Weighted Anderson clusters for a spin-(3/2, ½) Heisenberg strip with two sites, one triangle and one square per cell

Each cell n ∈ ℤ has spins aₙ and bₙ of lengths 3/2 and ½ (ħ = 1), and

H = Σₙ [aₙ·bₙ + 1.5 (aₙ·bₙ₊₁ + bₙ·aₙ₊₁ + aₙ·aₙ₊₂)].

Bound the ground-state energy per cell, e, by sharing each coupling among its copies in a finite cluster, equally and then optimally.

Gaps come from the printed, rounded bounds.

If the translates of K add up to H, then e is at least K's lowest level. All bounds are verified and rounded outwards. On the consecutive sites a₁, b₁, a₂, b₂, a₃ (written a₁…a₃), equal shares give

K = (1/2) (a₁·b₁ + a₂·b₂) + (3/2) (a₁·b₂ + a₁·a₃) + (3/4) (b₁·a₂ + b₂·a₃).

The lowest sectors of K begin at −7.75201 for total spin ½ (8 multiplets), −7.248 for 3/2 (13), −5.840 for 5/2 (12) and −3.229 for 7/2 (8). So e ≥ −7.753.

The lowest multiplet has ⟨a₁·b₁⟩ = −0.56 and ⟨a₂·b₂⟩ = −0.98; ⟨b₁·a₂⟩ = −1.21 and ⟨b₂·a₃⟩ = 0.70. To first order, moving part of a positive coupling to a copy with a higher mean raises the level. Optimizing and rounding gives

K = 0.5 a₁·b₁ + 0.5 a₂·b₂ + 1.5 a₁·b₂ + 1.5 b₂·a₃ + 1.5 a₁·a₃.

The lowest sectors of K begin at −6.402 for total spin ½, −6.587 for 3/2, −5.885 for 5/2 and −3.478 for 7/2. So e ≥ −6.587. This cluster's −6.537 in the table below uses the shares before rounding.

Matrix-product states of bond dimension χ give e ≤ −4.578 (χ = 2), −5.034 (χ = 4), −5.195 (χ = 8), −5.248 (χ = 16), −5.284 (χ = 32) and −5.294 (χ = 48). For 6 of the 9 clusters tried, picked by their results, the table has the lower bound with equal shares, that level's total spin, and the bound with optimized shares. A gap is the distance to −5.294 as a fraction of |e| ≈ 5.294.

cluster | spins | states | equal shares | total spin | gap | optimized | gap | time
a₁…a₃ | 5 | 256 | −7.753 | ½ | 46% | −6.537 | 23% | 0.02 s
a₁…b₃ | 6 | 512 | −7.954 | 0 | 50% | −6.456 | 22% | 0.04 s
a₁…a₄ | 7 | 2048 | −6.757 | ½ | 28% | −6.437 | 22% | 0.08 s
a₁…b₄ | 8 | 4096 | −7.042 | 0 | 33% | −6.420 | 21% | 0.3 s
b₁…b₅ | 9 | 8192 | −7.128 | ½ | 35% | −6.420 | 21% | 0.3 s
a₁…a₅ | 9 | 16384 | −6.191 | 3/2 | 17% | −5.685 | 7.4% | 2 s

So −5.685 ≤ e ≤ −5.294. The lower bound comes from the row a₁…a₅, by a separate certificate that is not printed. On a₁…a₄ optimizing gains 0.320. With the rest kept equal, reweighting aₙ·bₙ alone recovers 24% of the unrounded gain; aₙ·bₙ₊₁, bₙ·aₙ₊₁ and aₙ·aₙ₊₂ alone, 99.9% (separate gains need not add up).

On a₁…a₅, the rounded shares below, listed from left to right, prove e ≥ −5.695. This cluster's −5.685 in the table above uses the shares before rounding. At the optimum, some state of the lowest level gives all copies of a term one mean. The means are uncertified.

term | copies' means at equal shares | new shares | common mean at the optimum | trial state
aₙ·bₙ | −0.74, −0.79, −0.72, −0.99 | 0.09, 0.02, 0.85, 0.04 | −1.008 | −0.934
aₙ·bₙ₊₁ | −0.98, 0.06, −0.69 | 0.63, 0.04, 0.83 | −0.251 | −0.206
bₙ·aₙ₊₁ | −1.00, 0.44, −0.26, 0.43 | 0.02, 0.84, 0.02, 0.62 | −0.273 | −0.209
aₙ·aₙ₊₂ | −2.65, −3.27, −2.93 | 0.75, 0.02, 0.73 | −2.594 | −2.491

With coupling J on aₙ·bₙ₊₁, bₙ·aₙ₊₁ and aₙ·aₙ₊₂, the cluster a₁…a₃ has these rounded best shares. The upper bounds use χ ≤ 16.

J | equal-share bound | shares of aₙ·bₙ | bₙ·aₙ₊₁ | e ≥ | e ≤
0.375 | −2.673 | 0.5, 0.5 | 0, 0.375 | −2.514 | −2.140
0.75 | −4.309 | 0.5, 0.5 | 0, 0.75 | −3.845 | −3.132
2.25 | −11.262 | 0.5, 0.5 | 0, 2.25 | −9.368 | −7.441
3 | −14.795 | 0.6, 0.4 | 0.1, 2.9 | −12.105 | −9.668